A sum of squares for the transverse-field Ising model on a graph of seven sites and twelve bonds

Each site has a spin ½ with Pauli matrices X, Y, Z, and a string is a product of these. Enclose the lowest eigenvalue E₀ of
  (a) H = −2Z₁Z₂ − 2Z₂Z₃ − 2Z₂Z₄ − 2Z₂Z₅ − 2Z₂Z₆ − 2Z₂Z₇ − 2Z₄Z₅ − 2Z₄Z₆ − 2Z₄Z₇ − 2Z₅Z₆ − 2Z₅Z₇ − 2Z₆Z₇ − X₁ − X₂ − X₃ − X₄ − X₅ − X₆ − X₇
  (b) H = 2Z₁Z₂ + 2Z₂Z₃ + 3Z₂Z₄ + 3Z₂Z₅ + 3Z₂Z₆ + 3Z₂Z₇ + Z₄Z₅ + Z₄Z₆ + Z₄Z₇ + Z₅Z₆ + Z₅Z₇ + Z₆Z₇ − 2X₁ − 2X₂ − 2X₃ − 2X₄ − 2X₅ − 2X₆ − 2X₇

Bounds are rounded outwards (lower ones down, upper ones up). Unless stated otherwise, percentages come from the rounded numbers as printed.

(a) Giving each term its own lowest eigenvalue, E₀ ≥ −31. The aim is to write the energy as a constant plus squares A†A, whose means cannot be negative. H is unchanged by the site permutations (4 5 6 7), (1 3) and (4 5). Average the ground state over the group that these generate, and write ≃ between operators that then have equal means. Then H ≃ −4Z₁Z₂ − 8Z₂Z₄ − 12Z₄Z₅ − 2X₁ − X₂ − 4X₄. In A†A, two strings with real coefficients leave a cross term only if they commute, and a relative factor i reverses that. Take
  A₁ = 2 − 2Z₁Z₂ − X₁
    A₁² = 9 − 8Z₁Z₂ − 4X₁
  A₂ = 5Z₄Z₅ − 5Z₄Z₆ + X₅ + 2iZ₄Y₆ − iY₆Z₇
    A₂†A₂ = 56 − 50Z₅Z₆ − 10Z₄X₅Z₆ − 20X₆ + 10Z₄X₆Z₇ − 4Z₄Z₇ ≃ 56 − 54Z₄Z₅ − 20X₄
  A₃ = 5Z₂ − 5Z₇ − iY₂
    A₃†A₃ = 51 − 50Z₂Z₇ − 10X₂ ≃ 51 − 50Z₂Z₄ − 10X₂
Let W = 5A₁² + 2A₂†A₂ + A₃†A₃, and compare it with the energy term by term:
operator | coefficient in W | in 10H
Z₁Z₂ | 5·(−8) = −40 | −40
Z₂Z₄ | −50 | −80
Z₄Z₅ | 2·(−54) = −108 | −120
X₁ | 5·(−4) = −20 | −20
X₂ | −10 | −10
X₄ | 2·(−20) = −40 | −40
1 | 5·9 + 2·56 + 51 = 208 | 0
So 10H ≃ W − 208 − 30Z₂Z₄ − 12Z₄Z₅. As ⟨W⟩ ≥ 0 and no string's mean exceeds 1 in size, E₀ ≥ (−208 − 30 − 12)/10 = −25.

For an upper bound, take these blocks side by side (unnormalized, with Z = 1 on ↑):
  |↑⟩ + 4|↓⟩ on site 1, with ⟨X₁⟩ = 8/17, ⟨Z₁⟩ = −15/17
  |↓↓↓⟩ on sites 2, 6 and 7, with ⟨X₂⟩ = ⟨X₆⟩ = ⟨X₇⟩ = 0, ⟨Z₂⟩ = ⟨Z₆⟩ = ⟨Z₇⟩ = −1, ⟨Z₂Z₆⟩ = ⟨Z₂Z₇⟩ = ⟨Z₆Z₇⟩ = 1
  |↑⟩ + 4|↓⟩ on site 3, with ⟨X₃⟩ = 8/17, ⟨Z₃⟩ = −15/17
  |↓↓⟩ on sites 4 and 5, with ⟨X₄⟩ = ⟨X₅⟩ = 0, ⟨Z₄⟩ = ⟨Z₅⟩ = −1, ⟨Z₄Z₅⟩ = 1
A term's mean is the product of its parts' means in the blocks. This gives ⟨H⟩ = −2·(−15/17)·(−1) − 2·(−1)·(−15/17) − 2·(−1)·(−1) − 2·(−1)·(−1) − 2 − 2 − 2 − 2·(−1)·(−1) − 2·(−1)·(−1) − 2·(−1)·(−1) − 2·(−1)·(−1) − 2 − 8/17 − 8/17 = −416/17 ≤ −24.4705.

Hence −25 ≤ E₀ ≤ −24.4705, a gap of 2.2% of the trial energy's depth below the spectrum's mean (at 0). Numerically (uncertified) E₀ ≈ −24.7663, so the upper bound has 56% of the slack. Of the unrounded lower bound's slack in the ground state, in shares rounded to add up, the squares in turn hold 18%, 29%, 30%, and the leftover terms 23%.

(b) Term by term, E₀ ≥ −36. Average as before. Then H ≃ 4Z₁Z₂ + 12Z₂Z₄ + 6Z₄Z₅ − 4X₁ − 2X₂ − 8X₄. Take
  A₁ = 9 + Z₂Z₄ + 9Z₂Z₅ + Z₂Z₆ + 3Z₂Z₇ − 2X₂ − 2X₅ − 6iZ₂Y₅ + iZ₅Y₆ + iY₅Z₇
    A₁†A₁ = 219 + 18Z₂Z₄ + 138Z₂Z₅ + 18Z₂Z₆ + 42Z₂Z₇ − 36X₂ − 144X₅ + 18Z₄Z₅ + 2Z₄Z₆ + 6Z₄Z₇ − 4Z₂Z₄X₅ + 18Z₅Z₆ + 58Z₅Z₇ + 6Z₂X₅Z₇ + 6Z₆Z₇ − 4Z₂X₅Z₆ + 2Z₂Z₅X₆ + 8X₂X₅ + 24Y₂Y₅ − 4Y₅Y₆ ≃ 219 + 216Z₂Z₄ − 36X₂ − 144X₄ + 108Z₄Z₅ + 8X₂X₄ + 24Y₂Y₄ − 4Y₄Y₅
  A₂ = 9 + 5Z₁Z₂ − 8X₁ − Z₁Z₃
    A₂² = 171 + 90Z₁Z₂ − 144X₁ − 18Z₁Z₃ − 10Z₂Z₃ ≃ 171 + 80Z₁Z₂ − 144X₁ − 18Z₁Z₃
  A₃ = 4X₂ − X₇ − 2iZ₁Y₂ − 2iY₂Z₃ − iZ₂Y₄ − 2iZ₂Y₆
    A₃†A₃ = 30 − 8X₂X₇ + 16Z₁Z₂ + 16Z₂Z₃ − 8Y₂Y₄ − 16Y₂Y₆ + 8Z₁Z₃ + 4Y₄Y₆ ≃ 30 − 8X₂X₄ + 32Z₁Z₂ − 24Y₂Y₄ + 8Z₁Z₃ + 4Y₄Y₅
Let W = 2A₁†A₁ + A₂² + 2A₃†A₃:
operator | in W | in 36H
Z₁Z₂ | 80 + 2·32 = 144 | 144
Z₂Z₄ | 2·216 = 432 | 432
Z₄Z₅ | 2·108 = 216 | 216
X₁ | −144 | −144
X₂ | 2·(−36) = −72 | −72
X₄ | 2·(−144) = −288 | −288
X₂X₄ | 2·8 + 2·(−8) = 0 | 0
Y₂Y₄ | 2·24 + 2·(−24) = 0 | 0
Y₄Y₅ | 2·(−4) + 2·4 = 0 | 0
Z₁Z₃ | −18 + 2·8 = −2 | 0
1 | 2·219 + 171 + 2·30 = 669 | 0
So 36H ≃ W − 669 + 2Z₁Z₃. Thus E₀ ≥ (−669 − 2)/36 = −671/36 ≥ −18.6389.

For an upper bound, take these blocks side by side:
  |↑⟩ + 2|↓⟩ on site 1, with ⟨X₁⟩ = 4/5, ⟨Z₁⟩ = −3/5
  4|↑↑⟩ + 7|↑↓⟩ + |↓↑⟩ + |↓↓⟩ on sites 2 and 7, with ⟨X₂⟩ = 22/67, ⟨Z₂⟩ = 63/67, ⟨X₇⟩ = 58/67, ⟨Z₇⟩ = ⟨Z₂Z₇⟩ = −33/67
  |↑⟩ + 2|↓⟩ on site 3, with ⟨X₃⟩ = 4/5, ⟨Z₃⟩ = −3/5
  |↑↑⟩ + 2|↑↓⟩ + 2|↓↑⟩ + 3|↓↓⟩ on sites 4 and 5, with ⟨X₄⟩ = ⟨X₅⟩ = 8/9, ⟨Z₄⟩ = ⟨Z₅⟩ = −4/9, ⟨Z₄Z₅⟩ = 1/9
  |↑⟩ + 2|↓⟩ on site 6, with ⟨X₆⟩ = 4/5, ⟨Z₆⟩ = −3/5
This gives ⟨H⟩ = 2·(−3/5)·(63/67) + 2·(63/67)·(−3/5) + 3·(63/67)·(−4/9) + 3·(63/67)·(−4/9) + 3·(63/67)·(−3/5) + 3·(−33/67) + 1/9 + (−4/9)·(−3/5) + (−4/9)·(−33/67) + (−4/9)·(−3/5) + (−4/9)·(−33/67) + (−3/5)·(−33/67) − 2·(4/5) − 2·(22/67) − 2·(4/5) − 2·(8/9) − 2·(8/9) − 2·(4/5) − 2·(58/67) ≤ −17.3001.

Hence −18.6389 ≤ E₀ ≤ −17.3001, a gap of 7.7% of the trial energy's depth below the spectrum's mean (at 0). Numerically E₀ ≈ −17.9996, so the upper bound has 52% of the slack. The squares hold 37%, 7%, 44%, and the leftover terms 12%.